Relaxation rate of a facilitated spin chain with additive rates

In equilibrium the sites of an infinite chain independently hold 0 or 1, with probabilities 1/2 and 1/2. Site i is redrawn at a rate equal to the number of the sets {i + 1} and {i + 2, i + 3} that hold only 1's. Bound the generator's gap Δ.

All bounds are rounded outwards (lower ones down, upper ones up). The percentage width comes from the printed bounds.

Minus the generator is H = Σhᵢ, where hᵢ = g(1 − average over site i), and the rate g depends on the context, which is written with a dot for that site. A site with 111 on its right is always mobile, so that string can spread to free any site, and only constants are invariant.

On 2 free sites (in parentheses) between fixed ones, the nonzero blocks of H are
(00,01,10,11)011 (and 2 more with this spectrum): [[1,−1,0,0], [−1,2,0,−1], [0,0,1,−1], [0,−1,−1,2]]/2, characteristic polynomial x(x − 1)(2x² − 4x + 1), eigenvalues 0, (2 − √2)/2, 1, (2 + √2)/2
(00,01,10,11)110: [[2,−1,−1,0], [−1,3,0,−2], [−1,0,2,−1], [0,−2,−1,3]]/2, characteristic polynomial x(x − 1)(2x² − 8x + 7), eigenvalues 0, 1, (4 − √2)/2, (4 + √2)/2
(00,01,10,11)111: [[3,−2,−1,0], [−2,4,0,−2], [−1,0,3,−2], [0,−2,−2,4]]/2, characteristic polynomial x(x − 2)(x² − 5x + 5), eigenvalues 0, (5 − √5)/2, 2, (5 + √5)/2
(01,11)000 (and 2 more with this spectrum): [[1,−1], [−1,1]]/2, eigenvalues 0, 1

On 3 free sites, the slowest blocks of H are
(000,001,010,011,100,101,110,111)011: [[1,−1,0,0,0,0,0,0], [−1,2,0,−1,0,0,0,0], [0,0,2,−1,0,0,−1,0], [0,−1,−1,3,0,0,0,−1], [0,0,0,0,1,−1,0,0], [0,0,0,0,−1,2,0,−1], [0,0,−1,0,0,0,2,−1], [0,0,0,−1,0,−1,−1,3]]/2, characteristic polynomial x(x − 1)²(2x² − 4x + 1)(2x³ − 8x² + 8x − 1), eigenvalues 0, 0.145, (2 − √2)/2, 1 (×2), 1.40, …
(000,001,010,011,100,101,110,111)100 (and 1 more with this spectrum): [[1,−1,0,0,0,0,0,0], [−1,3,0,−1,0,−1,0,0], [0,0,2,−1,0,0,−1,0], [0,−1,−1,4,0,0,0,−2], [0,0,0,0,1,−1,0,0], [0,−1,0,0,−1,3,0,−1], [0,0,−1,0,0,0,2,−1], [0,0,0,−2,0,−1,−1,4]]/2, characteristic polynomial x(x − 1)(x − 2)(2x² − 4x + 1)(2x³ − 10x² + 12x − 3), eigenvalues 0, (2 − √2)/2, 0.340, 1, 1.32, …
(001,011,101,111)000 (and 2 more with this spectrum): [[1,−1,0,0], [−1,2,0,−1], [0,0,1,−1], [0,−1,−1,2]]/2, characteristic polynomial x(x − 1)(2x² − 4x + 1), eigenvalues 0, (2 − √2)/2, 1, (2 + √2)/2

Upper bounds. A test function Σₓe^(ikx)uₓ gives Δ ≤ f/S, its Dirichlet form over its variance, per site. Below, [w] is 1 where the string w occurs and 0 elsewhere. For u = [000000] at k = 0, f sums probability × rate × |change|² over one direction of each move that contributes: 00000(1→0)011 1/512 × 1/2 × 4; 00000(1→0)10 1/256 × 1/2 × 1; 00000(1→0)110 1/512 × 1/2 × 1; 00000(1→0)111 1/512 × 1 × 1; 10000(1→0)011 1/512 × 1/2 × 1. S is the Fourier sum of the covariances at all distances. The best few distinct bounds from each length of string, with k the best multiple of π/2 or π/3 for each u:
u | mean | covariance at distance 0, 1, … | k | S | f | Δ ≤
[0] | 1/2 | 1/4 | 0 | 1/4 | 3/16 | 3/4
[00] | 1/4 | 3/16, 1/16 | 0 | 5/16 | 5/32 | 1/2
[01] | 1/4 | 3/16, −1/16 | π | 5/16 | 13/32 | 13/10
[000] | 1/8 | 7/64, 3/64, 1/64 | 0 | 15/64 | 5/64 | 1/3
[100] | 1/8 | 7/64, −1/64, −1/64 | π/2 | 9/64 | 1/16 | 4/9
[0000] | 1/16 | 15/256, 7/256, 3/256, 1/256 | 0 | 37/256 | 5/128 | 10/37
[00000] | 1/32 | 31/1024, 15/1024, 7/1024, 3/1024, … | 0 | 83/1024 | 5/256 | 20/83
[000000] | 1/64 | 63/4096, 31/4096, 15/4096, 7/4096, … | 0 | 177/4096 | 5/512 | 40/177
Optimizing u on 2, 3, 7, 9 sites (2, 4, 64, 256 parameters, 0.3 s) gives Δ ≤ 1/2, 0.333, 0.173, 0.151.

Lower bounds. Let εₘ be the least nonzero level of m consecutive terms with the worst fixed boundary. Terms more than 3 apart commute, so their products are ≥ 0, and ‖h‖ ≤ 2. Squaring the block and adding its translates, as Knabe did, then gives Δ ≥ (mεₘ − 3² × 2)/(m − 3), which no length below makes positive. More flexibly, a semidefinite program makes Σᵢⱼhᵢhⱼ/(m − |i − j|) − γΣhᵢ/m + Y⊗1 − 1⊗Y ≥ 0 on the block, where Y acts on the excited states of m − 1 terms, within each class of strings that they connect. Over all translates Y cancels and only distant products are missing, so H² ≥ γH and Δ ≥ γ.
m | largest matrix | εₘ ≥ | that boundary | unknowns in Y | γ | seconds
4 | 16 | 0.1453 | …011 | 161 | fails (≈ −0.030) | 0.07
5 | 32 | 0.1308 | …011 | 705 | 0.0600 | 0.3
6 | 64 | 0.1220 | …011 | 2945 | 0.0875 | 5
7 | 128 | 0.1182 | …011 | – | not run | 0.04
8 | 256 | 0.1147 | …011 | – | not run | 0.2

What mattered at m = 5. Each version of that inequality is limited by a worst block state (uncertified), whose products at distance 0, 1, … add up to about the best γ, in units of its energy. With Y = 0 it has 30, 27, 25, 12, 6% of its energy on successive terms, whereas Y forces equal shares.
version | % of its energy in the leading contexts | products by distance | γ
Y = 0 | ·011: 39, ·111: 31, ·101: 18, ·110: 7, the rest: 5 | 1.309, −0.246, −0.887, −0.644, 0.029 | none
no products beyond distance 3 | ·011: 35, ·101: 19, ·111: 18, ·110: 17, the rest: 11 | 1.181, −0.415, −0.581, −0.190 | none
full | ·011: 36, ·101: 19, ·111: 18, ·110: 15, the rest: 12 | 1.1782, −0.3615, −0.6185, −0.1605, 0.0224 | 0.0600

So 0.0875 ≤ Δ ≤ 0.151, a width of 42% of the upper bound.